Quantum bond vibrations in the anion of p-terphenyl, C₁₈H₁₄⁻

In a Su–Schrieffer–Heeger model without Coulomb terms, 19 π electrons in all, each of spin ½, move on 18 carbon atoms, bonded along 1–2–3–4–5–6–7–8–9–10–11–12–7, 1–6, 10–13–14–15–16–17–18–13. The one-electron matrix h has −t on each of the 20 bonds, and each t is the coordinate of its own untruncated oscillator, with the potential (t − 1)²/κ and the quantum ω. In units of an unstrained bond's hopping, κ = 1 and ω = 0.1. Enclose the ground energy E, counted from the free oscillators' zero-point energy.

Bounds are rounded outwards (lower ones down, upper ones up), and both terms of a bond's energy are rounded so as to lower it. The tables' gaps come from the printed numbers.

At t = 1, det(x + h) = (x − 1)⁴(x + 1)⁴(x⁵ − 8x³ + 2x² + 15x − 8)(x⁵ − 8x³ − 2x² + 15x + 8). The occupied Hückel levels are −2.348, −2.154, −1.845, −1.447, −1.000, −1.000, −1.000, −1.000, −0.593, 0.593, the last singly, which before rounding give −24.180. A Lewis structure that doubles 1–6, 2–3, 4–5, 7–12, 8–9, 10–11, 13–18, 14–15, at t = 2, gives E ≤ −8·3 = −24.

At any geometry the electrons' energy is at least −tr|X| + μ, with X = h − μ, and tr|X| ≤ tr(A + XA⁻¹X)/2 for every matrix A > 0. That is quadratic in the t's, so H lies above a set of softened harmonic oscillators. For μ = 0 and a diagonal A, each atom adds −A/2. A bond gains −ct², with c the mean of 1/A on its two atoms, and its ground energy is −c/(1 − κc) + (ω/2)(√(1 − κc) − 1).
A = 2.5, as in McClelland's bound, gives E ≥ −18·1.25 − 20(0.6667 + 0.0113) = −36.06. Better, take A = 2.4 on the 14 atoms with two bonds and 2.8 on the four atoms with three bonds:
ten bonds of type 2–2: c = 5/12, 1 − κc = 7/12, energy −0.7143 − 0.0119
eight bonds of type 2–3: c = 65/168, 1 − κc = 103/168, energy −0.6311 − 0.0109
two bonds of type 3–3: c = 5/14, 1 − κc = 9/14, energy −0.5556 − 0.01
So E ≥ −(14·2.4 + 4·2.8)/2 − 10·0.7262 − 8·0.642 − 2·0.5656 = −35.9292.

From above, relaxing the bonds to t = 1 + κp, with p the bond order, moves the levels to −3.68, −3.43, −3.03, −2.22, −1.76, −1.71, −1.71, −1.59, −0.89, 0.89, at an elastic cost of 7.478. From the unrounded levels, that determinant gives E ≤ −31.647, and mixing in states with one phonon and one electron–hole pair gives E ≤ −31.736 (40 ms). The tables give upper minus lower bound relative to the upper bound's gain over Hückel, here 7.556. The choice A = |X|, with μ at the Fermi level, makes the inequality exact at one geometry, but here μ lies on the half-filled level, so |X| is singular. The first two rows are worked above, and the last bound is a separate certificate with a full matrix A.
A | E ≥ | gap
a number | −36.06 | 57%
by number of bonds | −35.9292 | 55%
optimized (20 ms) | −32.303 | 7.5%

The optimized A leaves frequencies of 0.30 to 0.76 times ω. Against the determinant it loses 0.656, 32% of that in the potential's minimum and 68% in zero-point energy, while the phonon admixture gains 0.089. Uncertified:
bonds | relaxed t | mean t in the lower bound
1–2, 4–5, 14–15, 17–18 | 1.71 | 1.68
1–6, 5–6, 13–14, 13–18 | 1.56 | 1.57
2–3, 3–4, 15–16, 16–17 | 1.63 | 1.63
6–7, 10–13 | 1.45 | 1.41
7–8, 7–12, 9–10, 10–11 | 1.52 | 1.54
8–9, 11–12 | 1.76 | 1.72

one change | range of relaxed t | E ≥, optimized A | E ≤ | gap
ω = 0.03 | as above | −31.969 | −31.675 | 3.9%
ω = 0.3 | as above | −33.085 | −31.882 | 16%
ω = 0.5 | as above | −33.757 | −32.004 | 22%
ω = 1 | as above | −35.252 | −32.246 | 37%
κ = 0.1 | 1.05 to 1.07 | −25.052 | −24.938 | 15%
κ = 0.2 | 1.09 to 1.15 | −25.876 | −25.696 | 12%
κ = 0.3 | 1.14 to 1.22 | −26.690 | −26.453 | 10%
κ = 1.2 | 1.54 to 1.91 | −33.898 | −33.242 | 7.2%
κ = 1.5 | 1.67 to 2.15 | −36.293 | −35.499 | 7.0%